Temple and Schur bounds for Ni₅ as a square pyramid

All 5 sites are Ni²⁺ (s = 1). H = Σ J Sᵢ·Sⱼ over 8 bonds (model values, cm⁻¹):
J = 8 on 1–5, 3–5, 4–5
J = 7 on 2–5
J = −5 on 1–2
J = −4 on 1–4, 2–3
J = −3 on 3–4
Bound E(S), the lowest energy of total spin S, and find the ground state's spin.

Bounds are rounded outwards (lower ones down, upper ones up), and the squared elements w and the terms of Schur's sum are rounded up. Errors and differences come from the printed numbers.

With S(…) summing spins, H is H₀ = −4 S(1,3)·S(2,4) + 8 S(1,2,3,4)·S₅ plus V = −S₁·S₂ − S₂·S₅ + S₃·S₄. If S(1,3), S(2,4) and S(1,2,3,4) have spins a, b and c, H₀ has Kambe's levels ε = 2 a(a+1) + 2 b(b+1) − 6 c(c+1) + 4 S(S+1) − 8. Piece by piece,
  −S₁·S₂ ≥ −1×1 = −1
  −S₂·S₅ ≥ −1×1 = −1
  S₃·S₄ ≥ −1×(1 + 1) = −2
So V ≥ −1 − 1 − 2 = −4.

By Weyl, a sector's nth level is at least its nth ε − 4; ρ is this bound for n = 2. Its first Kambe state has ⟨H⟩ = η ≥ E, where each bond of V adds J × projection factors × the dot product of the groups it joins. V's squared elements w to other states follow from 6j symbols, and only nonzero ones are listed. Temple gives E ≥ η − Σw/(ρ − η) if η < ρ. The Schur complement gives E ≥ L if L < ρ and Σ w/(ε − 4 − L) ≤ η − L.

S = 3, 10 multiplets: (a, b, c) = (2, 2, 4) at ε = −56, (1, 2, 3) at −16, (2, 1, 3) at −16, (2, 2, 3) at −8, …
  η = −56 − 1×(1/2)×(1/2)×4 − 1×(1/4)×(−5) + 1×(1/2)×(1/2)×4 = −54.75, and ρ = −20.
  To (2, 1, 3) at −16: w < 0.4822
  To (2, 2, 3) at −8: w < 0.2411
  Temple: E ≥ −54.75 − 0.7233/34.75 ≥ −54.7709.
  Schur: L = −54.7696 works, as 0.4822/34.7696 + 0.2411/42.7696 ≤ 0.01387 + 0.00564 = 0.01951 ≤ 0.0196.

S = 2, 15 multiplets: (a, b, c) = (1, 2, 3) at ε = −40, (2, 1, 3) at −40, (2, 2, 3) at −32, (1, 1, 2) at −12, …
  η = −40 − 1×(1/2)×(1/2)×2 − 1×(1/3)×(−4) + 1×(1/2)×(1/2)×2 = −116/3, between −38.66667 and −38.66666. The lowest ε is degenerate, so Weyl's E ≥ −44 stands.

Diagonalization certifies −54.7670557 ≤ E(3) ≤ −54.7670556. Errors from that upper end, relative to η − E ≈ −54.75 + 54.7670556 = 0.0170556, with Schur and Ritz keeping the lowest Kambe states exactly:
  Weyl: ≥ −60 (30682%)
  Temple: ≥ −54.7709 (23%)
  1 state: ≥ −54.7696 (15%), ≤ −54.75 (100%)
  3 states: ≥ −54.76752 (2.7%), ≤ −54.7623 (28%)
  5 states: ≥ −54.7670564 (<0.01%), ≤ −54.7670488 (0.040%)

For other spins Weyl gives E(1) ≥ −32 from (1, 1, 2), E(4) ≥ −28 from (2, 2, 4), E(0) ≥ −20 from (0, 1, 1), and no less for the rest. So S = 3 is lowest, by between −44 + 54.7670556 = 10.7670556 and −38.66666 + 54.7670557 = 16.1003957 cm⁻¹.